23 particles with the Riesz repulsion 1/r⁶ in a periodic 2D cell

23 identical classical particles lie in a periodic cell of area 23, which is a 1 : 2 rectangle. They and their images interact by v(r) = 1/r⁶. Enclose e₀, the least value of the energy per particle e.

Bounds, including those on the frustration, are rounded outwards (lower ones down, upper ones up). Gaps come from the printed bounds.

The edges are 3.391, 6.782, and the wave exp(2πik·x) with indices (n₁ n₂) has k² = q/46, where q = 4n₁² + n₂². Take Ewald's split v = s + w with s = ∫ exp(−τr²) τ² dτ/Γ(3) over τ > π, and let a hat denote the Fourier transform. Then e = b + ½ Σ s(r) + ½ Σ m ŵ(k). The first sum is over a particle's partners and images, averaged over particles, and the second over k ≠ 0, with m = |Σ exp(2πik·x)|²/529. The constant is b = [ŵ(0) − w(0)]/2 = 1.2919. Both sums are nonnegative, so e₀ ≥ 1.291.

A Bravais lattice fits if its reciprocal basis has integer indices with determinant ±23. The best found are:
basis | q | first three r (partners) | ½ Σ s | ½ Σ m ŵ | e, at most
(1 6) (3 −5) | 40, 61 | 0.933 (2), 1.152 (2), 1.189 (2) | 0.8953 | 0.2522 | 2.440
(2 −5) (3 4) | 41, 52 | 0.944 (2), 1.063 (2), 1.359 (2) | 0.893 | 0.255 | 2.440
(3 −2) (1 7) | 40, 53 | 0.933 (2), 1.073 (2), 1.391 (2) | 0.947 | 0.264 | 2.503
(3 1) (2 −7) | 37, 65 | 0.897 (2), 1.189 (2), 1.216 (2) | 1.145 | 0.291 | 2.728
The best of 304 numerical descents is lower by 0.216. A particle's nearest partners average 0.52 at 0.97–0.98, 0.87 at 0.99–1.00, 2.52 at 1.02–1.08, 0.7 at 1.09–1.11, 0.17 at 1.13 and 0.17 at 1.14, and its verified energy gives e₀ ≤ 2.224.

Following Delsarte and Yudin, move a function g(x) = Σ g_k cos(2πk·x)/23 from the first sum to the second. Both stay nonnegative if g lies below s summed over images and g_k ≥ −ŵ(k), and the bound rises by [g₀ − g(0)]/2. Linear programs find g, and Taylor bounds on boxes prove the inequality. Gaps are relative to the 0.932 between b and the upper bound. Unused waves have g_k = 0, so their ½ Σ m ŵ is dropped, which is listed for the best trial on the same scale. The relaxed (dual) optimum can give an unused wave an impossible m ≤ −0.002, and the first with k² < 5.5 is named.
q up to | waves | lower bound | gap | dropped | violated | seconds
13 | 20 | 1.379 | 91% | 24% | m(0 4) = −0.71 | 0.1
29 | 46 | 1.751 | 51% | 23% | m(2 4) = −0.57 | 0.2
49 | 76 | 1.890 | 36% | 15% | m(3 5) = −0.21 | 0.4
101 | 162 | 2.088 | 15% | under 0.1% | m(1 10) = −0.12 | 0.4
153 | 244 | 2.108 | 12% | under 0.1% | m(2 12) = −0.093 | 0.99
229 | 360 | 2.108 | 12% | under 0.1% | m(3 14) = −0.078 | 0.5
So 2.108 ≤ e₀ ≤ 2.224.

Some waves of the best certificate, with m averaged over those related by symmetry (uncertified; 0 means zero within the solvers' tolerance):
indices | number | q | k | ŵ | ŵ + g_k | m, relaxed | m, trial
(0 1) | 2 | 1 | 0.147 | 6.82 | 11.4 | 0 | 2×10⁻⁷
(0 2) | 2 | 4 | 0.295 | 4.85 | 8.47 | 0 | 4×10⁻⁶
(1 0) | 2 | 4 | 0.295 | 4.85 | 8.50 | 0 | 0.0001
(0 6) | 2 | 36 | 0.885 | 0.266 | 0.249 | 0 | 0.0057
(3 0) | 2 | 36 | 0.885 | 0.266 | 0.071 | 0 | 0.0002
(3 1) | 4 | 37 | 0.897 | 0.245 | 0.056 | 0 | 0.00037
(1 6) | 4 | 40 | 0.933 | 0.191 | 0.088 | 0 | 0.058
(3 2) | 4 | 40 | 0.933 | 0.191 | 0.023 | 0 | 0.0035
(2 5) | 4 | 41 | 0.944 | 0.176 | 0.054 | 0 | 0.016
(3 3) | 4 | 45 | 0.989 | 0.127 | 0 | 0.15 | 0.064
(0 7) | 2 | 49 | 1.032 | 0.0918 | 0 | 0.27 | 0.14
(2 6) | 4 | 52 | 1.063 | 0.0722 | 0 | 0.20 | 0.0016
(3 4) | 4 | 52 | 1.063 | 0.0722 | 0 | 0.59 | 0.78
(1 7) | 4 | 53 | 1.073 | 0.0666 | 0 | 0.061 | 0.045
(3 5) | 4 | 61 | 1.152 | 0.0353 | 0.017 | 0 | 0.0027
(0 8) | 2 | 64 | 1.180 | 0.0279 | 0 | 0.47 | 0.59
(4 0) | 2 | 64 | 1.180 | 0.0279 | 0 | 0.21 | 0.00033
(2 7) | 4 | 65 | 1.189 | 0.0258 | 0.039 | 0 | 0.0001
(4 1) | 4 | 65 | 1.189 | 0.0258 | 0 | 0.046 | 0.0041
(1 8) | 4 | 68 | 1.216 | 0.0204 | 0.042 | 0 | 0.017
Over all waves, and from unrounded values, the trial's ½ Σ (ŵ + g_k) m is 59% of the gap, with 9% from (1 6), and its pairs' s − g is the rest.

The infinite triangular crystal has e = 2.071. This cell provably frustrates it, by between 0.037 and 0.16 per particle.